Lower bounds from spin-reflection positivity for a C₁₂H₁₂ hydrocarbon with one square in the Pariser–Parr–Pople model

The molecule is C₁₂H₁₂, with the SMILES C=CC=CC1=CC(C=CC=C)=C1. Its 12 carbons, numbered in that order, have one π orbital each, and the 12 bonds are 1–2–…–11, 5–12 and 7–12. The Hamiltonian is H = −Σ tᵢⱼhᵢⱼ + U Σ nᵢ↑nᵢ↓ + Σ Vᵢⱼ(nᵢ − 1)(nⱼ − 1), where hᵢⱼ = Σσ (c†ᵢσ cⱼσ + h.c.) hops along a bond. The hopping tᵢⱼ is 2.6 eV on 1–2, 3–4, 8–9 and 10–11, 2.2 eV on 2–3, 4–5, 7–8 and 9–10, and 2.4 eV on the other bonds, with U = 11.26 eV. The geometry is idealized as flat, with bonds of 1.4 Å, regular rings, radial bonds from the rings and 120° angles in the chains; 1–2–3–4, 2–3–4–5, 3–4–5–6, 12–7–8–9, 7–8–9–10 and 8–9–10–11 are trans. The last sum has each pair of atoms once. At r Å apart, Vᵢⱼ is Ohno's form U/√(1 + (Ur/14.4)²) rounded to 0.01 eV, which at the shortest distances gives 7.59 eV at 1.40 Å, 6.11 eV at 1.98 Å and 5.25 eV at 2.425 Å.

E(M) is the lowest energy of this finite lattice model with 12 π electrons and Sᶻ = M, that is, with total spin at least M. We certify these energies and the spin gap.

Bounds are rounded outwards (lower ones down, upper ones up), unless marked ≈. Differences and percentages come from the printed numbers, and errors marked < are rounded up.

Atoms 1, 3, 5, 7, 9 and 11 form one sublattice, against six in the other, and we start from half the difference, M = 0. Exchange particles and holes for the down spins, with a sign on one sublattice. A state becomes a 924×924 matrix W, indexed by the occupations a of six up electrons and b of six down holes. H acts as L(W) = TW + WT + D∘W, where T is the spinless hopping, ∘ multiplies entries, and D(a, b) = ½Σᵢⱼ Vᵢⱼ(aᵢ − bᵢ)(aⱼ − bⱼ) with Vᵢᵢ = 11.26 eV. Moving one electron from atom 1 to 2 costs D = 11.26 − 7.59 = 3.67 eV. The matrix V has no eigenvalue below 1.81 eV, so the cross term −a·Vb is minus a Gram matrix.

Replacing a Hermitian W by |W| can't raise that term and changes no other, so some lowest state has W₀ ⪰ 0 (Lieb). If W ≻ 0 and L(W) ⪰ eW, then E(0) tr(W₀W) = tr(W₀L(W)) ≥ e tr(W₀W). This matrix form of Barta's bound needs only 924×924 factorizations for 853,776 amplitudes. The Hückel levels are ±5.461, ±4.162, ±3.724, ±2.425, ±1.595 and 0 (twice) eV. W = 1 has L(W) = 2T, so the lowest six give e ≈ 2×(−17.367) = −34.734 eV. The best determinant found gives −23.47167 eV and a converged Lanczos vector −24.99346 eV. Errors below are measured from the latter, as shares of the correlation energy between the two, 1.52179 eV.

The matrix exp(−βT) is a projected spin-density-wave state, and multiplying its entries by exp(−gD), a Jastrow factor, keeps it positive (β and g are in 1/eV). With tr W² = 1 and δ = 10⁻⁷ added to the diagonal, the largest e and the Rayleigh quotient bracket E(0) (a dash is below −100):

β | g = 0 | g = 0.02 | g = 0.05 | g = 0.07 | g = 0.1
0.3 | [−33.9, −22.6] | [−27.4, −22.4] | [−26.8, −21.7] | [−27.1, −21.2] | [−27.6, −20.2]
0.5 | [–, −23.6] | [−72, −24.00] | [−28.9, −24.13] | [−25.87, −24.02] | [−26.4, −23.5]
0.7 | [–, −23.4] | [–, −24.00] | [−44, −24.50] | [−28.2, −24.61] | [−26.5, −24.47]
1.5 | [–, −22.7] | [–, −23.5] | [−73, −24.33] | [−53, −24.64] | [−41, −24.77]
3 | [–, −22.4] | [–, −23.3] | [−89, −24.21] | [−67, −24.55] | [−50, −24.72]
10 | [–, −22.4] | [–, −23.3] | [−92, −24.20] | [−69, −24.54] | [−51, −24.72]

The best lower bound here, at β = 0.5 and g = 0.07, errs by 58%, and the best upper bound, at β = 1.5 and g = 0.1, by 15%. The latter state's own lower bound is worse than that of W = 1. Lanczos vectors grown from W = 1 needn't be positive, so δ is tuned for their lower bounds.

steps | least eigenvalue of W | δ | E(0) ≥ | error | E(0) ≤ | error
4 | −0.03 | 0.1 | −29.77 | 314% | −19.974 | 330%
8 | −0.01 | 0.03 | −26.64 | 108% | −24.411 | 38%
12 | −0.007 | 0.1 | −28.57 | 235% | −24.935 | 3.8%
16 | −0.001 | 0.03 | −27.96 | 195% | −24.9904 | 0.20%
24 | −3×10⁻⁵ | 3×10⁻⁴ | −25.12 | 8.3% | −24.99342 | 0.0026%
32 | −9×10⁻⁶ | 10⁻⁴ | −25.13 | 9.0% | −24.99346 | <0.0007%

After 96 Lanczos steps, W's eigenvalues begin 0.660, 0.634, 0.142, 0.138 and 0.131, and 44 of the 924 are below 10⁻⁷. With δ = 10⁻⁹ it proves −24.99347 ≤ E(0) ≤ −24.99346 eV, in 16 s. Other sectors go the same way.

M | size of W | free electrons | E(M) ≥ | E(M) ≤ | E(M) − E(M − 1)
0 | 924 | −34.734 | −24.9935 | −24.9934 | –
1 | 792 | −34.734 | −24.7105 | −24.7104 | [0.2829, 0.2831]
2 | 495 | −31.544 | −22.0449 | −22.0448 | [2.6655, 2.6657]
3 | 220 | −26.694 | −18.5450 | −18.5449 | [3.4998, 3.5000]
4 | 66 | −19.246 | −13.1917 | −13.1916 | [5.3532, 5.3534]
5 | 12 | −10.922 | −7.6515 | −7.6514 | [5.5401, 5.5403]
6 | 1 | 0.000 | 0.0000 | 0.0000 | [7.6514, 7.6515]

So the ground state is a singlet, and the lowest state of higher spin is 0.2829 to 0.2831 eV above it, against 0.000 eV for free electrons.